14 free fermions in a dodecomino

· A B C ·
· D E F ·
G H I J K
· · L · ·

A to L are unit squares. Spinless fermions fill the lowest 14 levels λₙ of the continuum −∇² in their union, which has hard walls. Bound each level and the total energy. Do these levels obey Pólya's conjecture?

Bounds are rounded outwards (lower ones down, upper ones up), and the levels' ratios to Pólya's bound are rounded down. Gaps and percentages come from the printed bounds.

With area 12, the Li–Yau bound on the sum is 2π×14²/12 ≥ 102.6. Cutting the region into rectangles, and freeing each side that isn't entirely wall, lowers every level. A rectangle's levels are π² times the sum of (half-waves/length)² along x and y:

piece | size | hard on | levels/π²
ABCDEF | 3×2 | left, right, top | (1/3)² + (1/4)² = 25/144; (2/3)² + (1/4)² = 73/144; (1/3)² + (3/4)² = 97/144; (2/3)² + (3/4)² = 145/144; 1 + (1/4)² = 17/16; too high: 1 + (3/4)² = 25/16
G | 1×1 | left, bottom, top | (1/2)² + 1 = 5/4; too high: (3/2)² + 1 = 13/4
H | 1×1 | bottom | 0 + (1/2)² = 1/4; 1 + (1/2)² = 5/4; too high: 0 + (3/2)² = 9/4
IJ | 2×1 | no side | 0 + 0 = 0; (1/2)² + 0 = 1/4; 0 + 1 = 1; 1 + 0 = 1; (1/2)² + 1 = 5/4; too high: 1 + 1 = 2
K | 1×1 | right, bottom, top | (1/2)² + 1 = 5/4; too high: (3/2)² + 1 = 13/4
L | 1×1 | left, right, bottom | 1 + (1/2)² = 5/4; too high: 1 + (3/2)² = 13/4

Hard partitions raise every level:

piece | size | levels/π²
ABCDEFHIJ | 3×3 | (1/3)² + (1/3)² = 2/9; (1/3)² + (2/3)² = 5/9; (2/3)² + (1/3)² = 5/9; (2/3)² + (2/3)² = 8/9; (1/3)² + 1 = 10/9; 1 + (1/3)² = 10/9; (2/3)² + 1 = 13/9; 1 + (2/3)² = 13/9; (1/3)² + (4/3)² = 17/9; (4/3)² + (1/3)² = 17/9; 1 + 1 = 2; too high: (2/3)² + (4/3)² = 20/9
G, K, L | 1×1 | 1 + 1 = 2; too high: 1 + 2² = 5

Crouzeix–Raviart levels μₙ on triangles of diameter at most h give 1/λₙ ≤ 1/μₙ + (0.1893h)² (Liu). This proves λ₁₇ ≥ 24.9, which lets the Lehmann–Goerisch method turn 16 piecewise polynomial Ritz functions into lower bounds. Level by level, there are four lower bounds and two upper ones:

n | ≥ cut | ≥ enclosing 5×4 box | ≥ Liu | ≥ Lehmann | ≤ Ritz | ≤ partitioned
1 | 0 | 1.01 | 2.05 | 2.06455 | 2.06456 | 2.20
2 | 1.71 | 2.19 | 4.95 | 5.00291 | 5.00293 | 5.49
3 | 2.46 | 2.86 | 5.20 | 5.24313 | 5.24315 | 5.49
4 | 2.46 | 4.04 | 8.04 | 8.13678 | 8.13681 | 8.78
5 | 5.00 | 4.16 | 9.37 | 9.51900 | 9.51906 | 10.97
6 | 6.64 | 5.94 | 9.71 | 9.83190 | 9.83195 | 10.97
7 | 9.86 | 6.02 | 12.09 | 12.23472 | 12.23478 | 14.26
8 | 9.86 | 6.93 | 12.42 | 12.58238 | 12.58243 | 14.26
9 | 9.93 | 7.13 | 14.19 | 14.40347 | 14.40359 | 18.65
10 | 10.48 | 8.78 | 14.71 | 14.97221 | 14.97231 | 18.65
11 | 12.33 | 9.10 | 15.67 | 15.91098 | 15.91105 | 19.74
12 | 12.33 | 10.26 | 18.39 | 18.67601 | 18.67668 | 19.74
13 | 12.33 | 10.48 | 18.57 | 18.87104 | 18.87162 | 19.74
14 | 12.33 | 11.44 | 19.35 | 19.73919 | 19.73922 | 19.74

Below, bracketing sums the cut and partitioned columns, and the finer Liu row and the last row sum theirs. The other rows are separate runs. Rows with a polynomial degree use Lehmann–Goerisch and Ritz, on meshes that are plain or graded towards the re-entrant corners. Liu's totals are compared with the last upper bound.

method | size | total ≥ | total ≤ | gap/upper | time
bracketing | 6 and 4 pieces | 107 | 189 | 43% | –
Liu, h = 0.50 | 270 edges | 137.1 | – | 18% | 30 ms
Liu, h = 0.13 | 4536 edges | 164.7 | – | 1.5% | 0.4 s
degree 2 | 79 functions | 114 | 181 | 37% | 9 ms
degree 3 | 190 functions | 165.1 | 168.2 | 1.8% | 20 ms
degree 3, graded | 598 functions | 166.4 | 167.6 | 0.72% | 30 ms
degree 5, graded | 2876 functions | 167.1882 | 167.1902 | 0.0012% | 0.2 s

Pólya's λₙ ≥ 4πn/12 holds for all 14: in order, the levels are at least 1.97, 2.38, 1.66, 1.94, 1.81, 1.56, 1.66, 1.50, 1.52, 1.42, 1.38, 1.48, 1.38, 1.34 times as high. Summed, it would give 109.9, or 66% of the last upper bound.